Closed walks for free fermions on an infinite decorated chain of four sites per cell

Each site has one fermion mode, and the number of particles is free. H is the sum of h over all shifts of the site numbers by multiples of 4. Enclose the ground-state energy per cell, e₀, for
  (a) h = (−c₁†c₄ − c₁†c₅ − c₂†c₃ − c₂†c₄ − c₂†c₆ + c₃†c₇ + c₄†c₆ + c₄†c₈ + h.c.) + c₁†c₁ + c₂†c₂ − c₃†c₃ − c₄†c₄
  (b) h = (−c₁†c₄ − c₁†c₅ − c₂†c₃ + c₂†c₄ + c₂†c₆ − c₃†c₇ − c₄†c₆ + c₄†c₈ + h.c.)
  (c) h = (c₁†c₄ − c₁†c₅ + c₂†c₃ + c₂†c₄ + c₂†c₆ − c₃†c₇ + c₄†c₆ − c₄†c₈ + h.c.)

Bounds, including intermediate ones, are rounded outwards (lower ones down, upper ones up). Percentages come from the rounded numbers as printed.

(a) Let T be the one-particle matrix, with traces per cell. Filling its negative levels gives e₀ = (tr T − S)/2, with S = tr |T|. S is bounded through the traces of powers of T, which are sums over closed walks. Here tr T = 0. Applied to each site's unit vector, T, T² and T³ give the nonzero amplitudes (with × marking repeats)
  site 1: {−1 ×3, 1}, {−2 ×2, −1, 1 ×3, 4}, {−7 ×2, −6, −2, −1 ×6, 1 ×2, 2, 3 ×4, 8}
  site 2: {−1 ×4, 1 ×2}, {−3 ×2, −1, 1 ×3, 6}, {−10 ×3, −6, −4, −2, −1 ×6, 1 ×2, 2, 3 ×2, 4 ×3, 10, 12}
  site 3: {−1 ×2, 1 ×2}, {−2 ×2, −1, 1 ×3, 4}, {−8, −6, −3 ×2, −2, −1 ×4, 1 ×4, 2, 3 ×2, 7 ×2}
  site 4: {−1 ×3, 1 ×3}, {−3 ×2, −1, 1 ×3, 6}, {−12, −10, −6, −4 ×3, −2, −1 ×4, 1 ×4, 2, 3 ×2, 4, 10 ×3}
Their squared norms add up to tr T² = 4 + 6 + 4 + 6 = 20, tr T⁴ = 28 + 58 + 28 + 58 = 172 and tr T⁶ = 250 + 678 + 250 + 678 = 1856. By Hölder's inequality, √((tr T²)³/tr T⁴) ≤ S ≤ √(n tr T²) for n sites. That is √(20³/172) ≤ S ≤ √(4·20), or 6.8199 ≤ S ≤ 8.9443.

By the rows' sums of absolute values, every level has a size x between 0 and 6. Sum over the levels a polynomial that is nonnegative there, and whose only odd power is x:
  (x − 2)²(6 − x)(x + 10) = −x⁴ + 72x² − 256x + 240, so S ≤ (−172 + 72·20 + 240·4)/256 = 557/64 ≤ 8.7032
  (x² − 5x + 5)²(x² + 10x + 30) = x⁶ − 35x⁴ + 575x² − 1250x + 750, so S ≤ (1856 − 35·172 + 575·20 + 750·4)/1250 = 8.2688
  x(x − 3)²(6 − x)(2x² + 24x + 81) = −2x⁶ + 117x⁴ − 2349x² + 4374x, so S ≥ (2·1856 − 117·172 + 2349·20)/4374 ≥ 6.9885
Finally, e₀ = −S/2.

Hence −4.1344 ≤ e₀ ≤ −3.4942, a gap of 18% of the upper bound's depth below the spectrum's mean (at 0). A grid of wavevectors gives −4.056 (uncertified).

(b) Here tr T = 0. Applied to each site's unit vector, T, T² and T³ give the nonzero amplitudes
  site 1 (and 3, in another order): {−1 ×3}, {−1, 1 ×3, 3}, {−5, −4 ×2, −1 ×7, 1 ×5}
  site 2 (and 4): {−1 ×2, 1 ×3}, {−2 ×2, −1 ×3, 1 ×3, 2 ×2, 5}, {−11, −6, −5, −4, −3 ×3, −1 ×4, 1 ×6, 3, 4, 10 ×2, 11}
So tr T² = 2·3 + 2·5 = 16, tr T⁴ = 2·13 + 2·47 = 120 and tr T⁶ = 2·69 + 2·581 = 1300. By Hölder's inequality, √(16³/120) ≤ S ≤ √(4·16), or 5.8423 ≤ S ≤ 8.

Now x ≤ 5:
  (x − 2)²(5 − x)(x + 9) = −x⁴ + 57x² − 196x + 180, so S ≤ (−120 + 57·16 + 180·4)/196 = 54/7 ≤ 7.7143
  (x² − 5x + 5)²(x² + 10x + 30) = x⁶ − 35x⁴ + 575x² − 1250x + 750, so S ≤ (1300 − 35·120 + 575·16 + 750·4)/1250 = 7.44
  x(2x − 5)²(5 − x)(8x² + 80x + 225) = −32x⁶ + 1300x⁴ − 18125x² + 28125x, so S ≥ (32·1300 − 1300·120 + 18125·16)/28125 = 7024/1125 ≥ 6.2435
Finally, e₀ = −S/2.

Hence −3.72 ≤ e₀ ≤ −3.1217, a gap of 19% of the upper bound's depth below the spectrum's mean (at 0). A grid of wavevectors gives −3.527.

(c) Here tr T = 0. Applied to each site's unit vector, T, T² and T³ give the nonzero amplitudes
  site 1: {−1 ×2, 1}, {−2 ×2, 1 ×4, 3}, {−6 ×2, −1 ×6, 1 ×4, 3 ×2, 9}
  site 2: {1 ×5}, {1 ×6, 5}, {−1 ×4, 1 ×10, 2 ×3, 5, 6 ×2, 7 ×2}
  site 3: {−1 ×2, 1}, {1 ×4, 3}, {−4 ×2, −1 ×6, 1 ×6, 5}
  site 4: {−1 ×2, 1 ×3}, {−2 ×2, 1 ×6, 5}, {−8 ×2, −2, −1 ×8, 1 ×4, 2 ×2, 3 ×2, 7 ×2, 9}
So tr T² = 3 + 5 + 3 + 5 = 16, tr T⁴ = 21 + 31 + 13 + 39 = 104 and tr T⁶ = 181 + 221 + 69 + 349 = 820. By Hölder's inequality, √(16³/104) ≤ S ≤ √(4·16), or 6.2757 ≤ S ≤ 8.

Now x ≤ 5:
  (x − 2)²(5 − x)(x + 9) = −x⁴ + 57x² − 196x + 180, so S ≤ (−104 + 57·16 + 180·4)/196 = 382/49 ≤ 7.7960
  (x² − 4x + 3)²(x² + 8x + 19) = x⁶ − 23x⁴ + 235x² − 384x + 171, so S ≤ (820 − 23·104 + 235·16 + 171·4)/384 = 359/48 ≤ 7.4792
  x(2x − 5)²(5 − x)(8x² + 80x + 225) = −32x⁶ + 1300x⁴ − 18125x² + 28125x, so S ≥ (32·820 − 1300·104 + 18125·16)/28125 ≥ 6.4369
Finally, e₀ = −S/2.

Hence −3.7396 ≤ e₀ ≤ −3.2184, a gap of 16% of the upper bound's depth below the spectrum's mean (at 0). A grid of wavevectors gives −3.577.